The ¹Q terms of g⁶ with contact repulsion: a test of Hund's first rule by pair counting

Six spin-½ fermions occupy the 18 states of one l = 4 shell, without spin–orbit coupling. With n_λ the number of pairs of orbital angular momentum λ,
H = 100 n₀ + 26 n₂ + 16 n₄ + 14 n₆ + 20 n₈,
scaled and rounded from a contact repulsion. Bound E, the lowest of the nine ¹Q terms, and compare it with the term that Hund's rules pick.

Bounds are rounded outwards (lower ones down, upper ones up), and the certificate's collected terms down. Gaps and percentages come from the printed numbers.

Hund's term ⁷M occurs once and contains the determinant with m = 4, 3, 2, 1, 0, −1 up. That has n₁ = 1, n₃ = 7/3, n₅ = 170/39 and n₇ = 95/13, so E(⁷M) = 0.

Minimizing ⟨H⟩ over mean n_λ ≥ 0, under conditions that every state obeys, bounds E from below. Of the 15 pairs, spin 0 makes Y = n₁ + n₃ + n₅ + n₇ = S(S + 1)/2 + 3·6·4/8 = 9 triplets. L = 12 fixes X = 2 n₁ + 6 n₂ + 12 n₃ + 20 n₄ + 30 n₅ + 42 n₆ + 56 n₇ + 72 n₈ at 156 + 6·4·20 = 636. So E ≥ 84.0, at n₅ = 60/13, n₆ = 6 and n₇ = 57/13. The squares of the charge and spin multipoles of rank k ≤ 8 can't be negative: G_k = 6 + 2 Σ R_k n_λ ≥ 0 and G′_k = 18 + 2 (Σ_(λ odd) − 3 Σ_(λ even)) R_k n_λ ≥ 0, with the 6j symbol R_k = 9(−1)^λ{4 4 λ; 4 4 k}. With v particles unpaired (the seniority), the quasi-spin Casimir gives n₀ = (6 − v)(14 − v)/36. The levels divide into 2 with v = 4 and 7 with v = 6, so n₀ ≤ 5/9.

Each step imposes the violated condition that raises the bound most. Bounds come from the unrounded minima.
1. G₂ = 6 + (1540 n₀ + 1309 n₁ + 883 n₂ + 334 n₃ − 230 n₄ − 665 n₅ − 791 n₆ − 392 n₇ + 784 n₈)/770 is −6.38 there. Imposing G₂ ≥ 0 gains nothing, but moves the minimum to n₁ = 13/6, n₅ = 3/26, n₆ = 6 and n₇ = 262/39.
2. G₃ = 6 − (770 n₀ + 539 n₁ + 167 n₂ − 191 n₃ − 365 n₄ − 245 n₅ + 119 n₆ + 392 n₇ − 196 n₈)/385 is −5.65 there. Imposing G₃ ≥ 0 gives E ≥ 88.3, at n₁ = 0.2052, n₃ ≈ 2.972, n₆ ≈ 5.272, n₇ ≈ 5.823 and n₈ = 0.7284. In its place, G′₅ (which was −0.76) would give 84.2.
3. G′₄ = 18 − (6006 n₀ − 1001 n₁ − 897 n₂ + 949 n₃ − 1401 n₄ − 581 n₅ + 2163 n₆ + 784 n₇ + 588 n₈)/1001 is −0.99 there. Imposing G′₄ ≥ 0 gives E ≥ 88.6, at n₁ ≈ 0.235, n₃ ≈ 2.77, n₄ ≈ 0.271, n₆ ≈ 5.04, n₇ ≈ 5.99 and n₈ ≈ 0.691.
Now all 16 hold. For a certificate, subtract the conditions with rounded multipliers, collect terms, and give all 15 pairs the lowest coefficient:
H ≥ H − 1.408 G₂ − 0.9446 G₃ − 0.32 G′₄ + 15.36 (Y − 9) − 0.06148 (X − 636)
≥ −119.015 + 100.993 n₀ + 13.845 n₁ + 24.139 n₂ + 13.846 n₃ + 13.847 n₄ + 13.944 n₅ + 13.847 n₆ + 13.846 n₇ + 13.846 n₈
≥ −119.015 + 15·13.845 ≥ 88.6.

The best ¹Q vector in 49 determinants, with n_λ ≈ 1×10⁻⁶, 0.29, 0.13, 1.81, 1.26, 2.09, 2.53, 4.81, 2.07, gives E ≤ 100.6. Its excess of 12.0 over 88.6 comes from the certificate's terms (multiplier times value in the unrounded state), led by 0.9446·4.34 for G₃ (34%), 1.408·2.31 for G₂ (27%), 0.32·9.22 for G′₄ (25%) and 10.294·0.133 for n₂ (11%). The linear program (3 ms) leaves a gap of 12% of 100.6, that vector's distance to ⁷M. For O cubic in the fermion operators, O†O + OO† ≥ 0 has no three-body part. These T1 and T2 conditions (0.1 s) raise the bound to 94.2 (gap 6.4%).
So 94.2 ≤ E − E(⁷M) ≤ 100.6, with the lower bound from the run with T1 and T2, whose own certificate isn't printed. The ¹Q terms obey Hund's first rule, as the sum rules already show.

Lower and upper bounds on the lowest term of each of these types, measured from ⁷M:
term | how many | linear program | + T1, T2 | at most
¹L | 17 | 84.0 | 88.8 | 94.9
¹M | 12 | 84.6 | 89.9 | 97.4
¹N | 13 | 85.8 | 91.1 | 94.6
¹O | 7 | 87.2 | 92.6 | 97.8
¹Q | 9 | 88.6 | 94.2 | 100.6
¹R | 4 | 90.2 | 95.9 | 103.0
¹T | 4 | 92.1 | 97.8 | 101.0
¹U | 2 | 94.4 | 99.8 | 102.9
¹V | 2 | 96.8 | 102.0 | 106.8